Order of two Bloch levels at k = (0, 0, 3/2) in a rhombohedral lattice with space group R3̄m

A particle in the infinite continuum has H = −∇² + V, with

V = 0.1 C₁ − 0.05 C₂
C₁ = cos(x + z) + cos(y − z) + cos(x − y − z)
C₂ = cos(2x − y) + cos(x − 2y) + cos(x + y)

The coordinates are the phases bᵢ·r of the conventional cell's reciprocal basis, so ∇² = ∂x² + ∂x∂y + ∂y² + 0.25∂z², with energies in units of ħ²b₁²/2m. Reciprocal vectors G = (h, j, l) have integer entries with j + l − h divisible by 3, and |G|² = h² + hj + j² + 0.25l².

At Bloch vector k = (0, 0, 3/2), sector A is even under (x, y, z) → (−x + y, y, z) and (−x, −x + y, −z). Sector B is even under (−x + y, y, z), and odd under (y, x, −z). Bound their lowest levels, E_A and E_B, and Δ = E_B − E_A.

Bounds are rounded outwards (lower ones down, upper ones up). Percentages, and bounds on Δ for this V, come from the printed numbers.

Term by term, V ≥ v = −(0.1×3 + 0.05×3) = −0.45.

Sector A has symmetrized waves of kinetic energy 0.5625, 1.0625, 2.5625, …, of which six are needed.

function | kinetic energy t | mean square
f₁ = cos(3z/2) | 0.5625 | 1/2
f₂ = cos(x − z/2) + cos(y + z/2) + cos(x − y + z/2) | 1.0625 | 3/2
f₃ = cos(x + 5z/2) + cos(y − 5z/2) + cos(x − y − 5z/2) | 2.5625 | 3/2
f₄ = [cos(2x − y) + cos(x − 2y) + cos(x + y)] cos(3z/2) | 3.5625 | 3/4
f₅ = cos(2x + z/2) + cos(2y − z/2) + cos(2x − 2y − z/2) | 4.0625 | 3/2
f₆ = cos(3x − 2y + z/2) + cos(3x − y − z/2) + cos(2x − 3y + z/2) + cos(2x + y − z/2) + cos(x − 3y − z/2) + cos(x + 2y + z/2) | 7.0625 | 3

C₁f₁ = (1/2) f₂ + (1/2) f₃
C₂f₁ = f₄
Vf₁ = 0.05 f₂ + 0.05 f₃ − 0.05 f₄
C₁f₂ = (3/2) f₁ + f₂ + f₄ + (1/2) f₅
C₂f₂ = f₂ + f₅ + (1/2) f₆
Vf₂ = 0.15 f₁ + 0.05 f₂ + 0.1 f₄ − 0.025 f₆

So f₁ has energy θ = 0.5625, and squared couplings (after normalization) w₂ = 0.05²×3 = 0.0075, w₃ = 0.05²×3 = 0.0075 and w₄ = 0.05²×(3/2) = 0.00375. Orthogonal to f₁ and f₂, H ≥ t + v ≥ 2.5625 − 0.45 = 2.1125. So E = 0.5425 is a lower bound if the Schur complement of H − E on f₁ and f₂ is nonnegative. Each other function lowers that by at most the product of its couplings over t + v − E, which leaves 1/2 × [[a, b], [b, c]], with
a = 0.02 − 0.0075/1.57 − 0.00375/2.57 ≥ 0.01376
c = 1.71 − 0.015/2.57 − 0.00375/6.07 ≥ 1.70354
|b| = |0.15 + 0.0075/2.57| ≤ 0.15292
As a > 0 and ac ≥ b², E_A ≥ 0.5425. From above, f₁ + u f₂ has energy (0.5625 + 0.3 u + 3.3375 u²)/(1 + 3 u²), and u = −0.089 gives E_A ≤ 0.5492.

Sector B starts at t = 0.5625, 1.0625, 2.5625, …, of which six are needed.

function | t | mean square
g₁ = sin(3z/2) | 0.5625 | 1/2
g₂ = sin(x − z/2) − sin(y + z/2) − sin(x − y + z/2) | 1.0625 | 3/2
g₃ = sin(x + 5z/2) − sin(y − 5z/2) − sin(x − y − 5z/2) | 2.5625 | 3/2
g₄ = [cos(2x − y) + cos(x − 2y) + cos(x + y)] sin(3z/2) | 3.5625 | 3/4
g₅ = sin(2x + z/2) − sin(2y − z/2) − sin(2x − 2y − z/2) | 4.0625 | 3/2
g₆ = sin(3x − 2y + z/2) − sin(3x − y − z/2) + sin(2x − 3y + z/2) − sin(2x + y − z/2) − sin(x − 3y − z/2) + sin(x + 2y + z/2) | 7.0625 | 3

C₁g₁ = −(1/2) g₂ + (1/2) g₃
C₂g₁ = g₄
Vg₁ = −0.05 g₂ + 0.05 g₃ − 0.05 g₄
C₁g₂ = −(3/2) g₁ − g₂ − g₄ + (1/2) g₅
C₂g₂ = g₂ − g₅ − (1/2) g₆
Vg₂ = −0.15 g₁ − 0.15 g₂ − 0.1 g₄ + 0.1 g₅ + 0.025 g₆

Here θ = 0.5625, and w₂ = 0.05²×3 = 0.0075, w₃ = 0.05²×3 = 0.0075 and w₄ = 0.05²×(3/2) = 0.00375. Keeping g₁ and g₂, with E = 0.5353 below 2.5625 − 0.45:
a = 0.0272 − 0.0075/1.5772 − 0.00375/2.5772 ≥ 0.02098
c = 1.1316 − 0.015/2.5772 − 0.03/3.0772 − 0.00375/6.0772 ≥ 1.11541
|b| = |−0.15 − 0.0075/2.5772| ≤ 0.15292
As a > 0 and ac ≥ b², E_B ≥ 0.5353. From above, g₁ + u g₂ has energy (0.5625 − 0.3 u + 2.7375 u²)/(1 + 3 u²), and u = 0.14 gives E_B ≤ 0.5423.

So far −0.0139 ≤ Δ ≤ −0.0002, which already puts B lower. Now let P project on a sector's n functions of least kinetic energy, listed above or not. Ritz's upper bound ignores the rest. Schur's lower bound keeps the couplings to them, but lowers V to −0.45 among them. Aronszajn's lowers W = V + 0.45 ≥ 0 to WP(PWP)⁻¹PW, and also bounds the second level, which Temple's inequality needs.

sector | n | Ritz (upper) | Schur | Aronszajn | Temple | (upper − best lower)/splitting | time
A | 1 | 0.563 | 0.493 | 0.499 | 0.409 | 886% | 3 ms
A | 3 | 0.5455 | 0.5432 | 0.5433 | 0.5358 | 30% | 3 ms
A | 7 | 0.543594 | 0.543580 | 0.543580 | 0.543462 | 0.19% | 3 ms
A | 16 | 0.54358120 | 0.54358115 | 0.54358115 | 0.54358033 | 0.00069% | 3 ms
B | 1 | 0.563 | 0.493 | 0.499 | 0.409 | 886% | 3 ms
B | 3 | 0.5387 | 0.5360 | 0.5361 | 0.5212 | 36% | 2 ms
B | 7 | 0.536378 | 0.536354 | 0.536354 | 0.536024 | 0.33% | 3 ms
B | 16 | 0.53635589 | 0.53635581 | 0.53635581 | 0.53635394 | 0.0011% | 3 ms

Hence −0.00722539 ≤ Δ ≤ −0.00722526, and B is lower. Among all the levels at this k (uncertified), E_A is band 2 and E_B is band 1.

First-order perturbation theory gives Δ = 0, missing the splitting. Second order gives 0.5625 − 0.0075/0.5 − 0.0075/2 − 0.00375/3 ≈ 0.5425 for A, which is provably too low, by about 15% of |Δ|. For B it gives 0.5625 − 0.0075/0.5 − 0.0075/2 − 0.00375/3 ≈ 0.5425, which is provably too high, by about 85% of |Δ|.

By Hellmann–Feynman, ⟨C⟩ is a level's slope in that term's amplitude. Every term has mean 0 in f₁ and g₁. The means in the converged states are uncertified, and the last column is proved.

term | mean in state A | in state B | Δ without the term
C₁ | −0.32 | −0.53 | [−0.000001, 0.000001]
C₂ | 0.09 | 0.12 | [−0.00567, −0.00566]